Closed-form bounds for a benzenoid C₂₈H₁₆ hydrocarbon of seven rings in the Hubbard model

The molecule is C₂₈H₁₆, with the SMILES c1ccc2c(c1)cc1c3c4ccccc4ccc3c3cccc4ccc2c1c43. Its 28 carbons, numbered in that order, have one π orbital each, and the 34 bonds are 1–2–3–4–5–6, 7–8–…–28, 1–6, 4–26, 5–7, 8–27, 9–18, 10–15, 19–28 and 23–28. The Hamiltonian is H = −t Σ hᵢⱼ + U Σ nᵢ↑nᵢ↓, where hᵢⱼ = Σσ (c†ᵢσ cⱼσ + h.c.) hops along a bond. Here t = 1 and U = 8, so energies are in units of t.

We bracket E₀, the lowest energy of this finite lattice model with 28 π electrons, from the bond graph and its spectrum. Working figures are rounded, while bounds come from interval arithmetic.

Bounds are rounded outwards (lower ones down, upper ones up), and working figures to the nearest. Gaps and percentages come from the printed bounds.

The graph is bipartite, with the 14 atoms 1, 3, 5, 8, 10, 12, 14, 16, 18, 20, 22, 24, 26 and 28 on one sublattice and 14 on the other, so by Lieb's theorem the ground state has spin 0. Its adjacency matrix A has no zero eigenvalues, and the eigenvalues are ±x, where y = x² solves y¹⁴ − 34y¹³ + 509y¹² − … + 676 = 0. So x = 2.6427, 2.3222, 2.1955, 1.8441, 1.7588, 1.5189, 1.3402, 1.2752, 1.1943, 1.0793, 0.8456, 0.8207, 0.6758 and 0.3792. Dropping the repulsion gives E₀ ≥ −2Σx ≥ −39.785.

At half filling the repulsion equals 4Σ(nᵢ − 1)². Shared equally among each atom's bonds, it leaves 34 dimers, whose lowest states are singlets at w/2 − √(w²/4 + 4), with w the mean of 8/degree over the two ends.

degrees | bonds | w | energy ≥
2 and 2 | 10 | 4 | −0.8285
2 and 3 | 12 | 10/3 | −0.9368
3 and 3 | 12 | 8/3 | −1.0704

These add up to −32.3714. Give each atom all of its repulsion and half of each hop. Its d neighbours act as one orbital with hopping √d/2, so that star's lowest energy is 2 − √(4 + d). With 16 of degree 2 and 12 of degree 3, E₀ ≥ −16×0.4495 − 12×0.6458 = −14.9416.

Langer and Mattis's bound splits H − 56 by spin, into two copies of Tσ + 2Σsᵢ(nᵢσ − ½), where Tσ is one spin's hopping and sᵢ = 2nᵢ,−σ − 1 = ±1 is conserved. With s the diagonal matrix of those signs, each is at least −½tr√(A² + 4 − 2(As + sA)). Changing sign on one sublattice reverses only the last term, so by concavity it can be dropped:
E₀ ≥ 56 − tr√(A² + 4) ≈ 56 − 2(3.3142 + 3.0647 + 2.9699 + 2.7204 + 2.6633 + 2.5114 + 2.4075 + 2.3719 + 2.3295 + 2.2726 + 2.1714 + 2.1618 + 2.1111 + 2.0356) = −14.2106, and the certified bound is E₀ ≥ −14.211.

For upper bounds, let the two spins fill the negative levels of −A with opposite staggered potentials ±Δ. At Δ = 3.7, with ω = √(x² + Δ²), each eigenvalue ±x contributes −x²/ω to the hopping energy and Δ/ω to the total staggered moment.

x | eigenvalues | ω | x²/ω | Δ/ω
2.6427 | 2 | 4.547 | 1.536 | 0.814
2.3222 | 2 | 4.368 | 1.235 | 0.847
2.1955 | 2 | 4.302 | 1.120 | 0.860
1.8441 | 2 | 4.134 | 0.823 | 0.895
1.7588 | 2 | 4.097 | 0.755 | 0.903
1.5189 | 2 | 4.000 | 0.577 | 0.925
1.3402 | 2 | 3.935 | 0.456 | 0.940
1.2752 | 2 | 3.914 | 0.415 | 0.945
1.1943 | 2 | 3.888 | 0.367 | 0.952
1.0793 | 2 | 3.854 | 0.302 | 0.960
0.8456 | 2 | 3.795 | 0.188 | 0.975
0.8207 | 2 | 3.790 | 0.178 | 0.976
0.6758 | 2 | 3.761 | 0.121 | 0.984
0.3792 | 2 | 3.719 | 0.039 | 0.995

The hopping energy is −16.224, and the moment per atom is m = 0.9265. Each atom's double occupancy is (1 − mᵢ²)/4, and uneven moments only lower the total, so this spin-density wave's repulsion is at most 56(1 − m²) ≈ 7.929, and E₀ ≤ −8.294. A self-consistent unrestricted determinant reaches −8.305, with |n↑ − n↓| = 0.94 (1, 2, 3, 6, 7, 11, 12, 13, 14, 16, 17, 20, 21, 22, 24, 25) and 0.91 (4, 5, 8, 9, 10, 15, 18, 19, 23, 26, 27, 28) on the atoms in brackets.

A product of singlets puts the six-electron ground state on the hexagons {1, 2, 3, 4, 5, 6}, {9, 10, 15, 16, 17, 18} and {19, 20, 21, 22, 23, 28} (at most −2.0481 each) and the two-electron one on 7–8, 11–12, 13–14, 24–25 and 26–27 (4 − √20 = −0.4721 each). The other 11 bonds average to zero, so E₀ ≤ −8.504.

With the product of singlets, −14.211 ≤ E₀ ≤ −8.504, a gap of 67% of that state's binding energy from separate atoms. Redoing the closed-form constructions at other U, with Δ retuned (to 0, the free determinant, for U ≤ 2), gives:

U | E₀ ≥ | ≤ spin-density wave | ≤ product of singlets | gap to the best of these
0.5 | −36.484 | −36.284 | −30.653 | 0.55%
1 | −33.564 | −32.784 | −27.611 | 2.4%
2 | −28.702 | −25.784 | −22.408 | 11%
4 | −21.815 | −15.565 | −15.148 | 40%
16 | −8.032 | −4.223 | −4.411 | 82%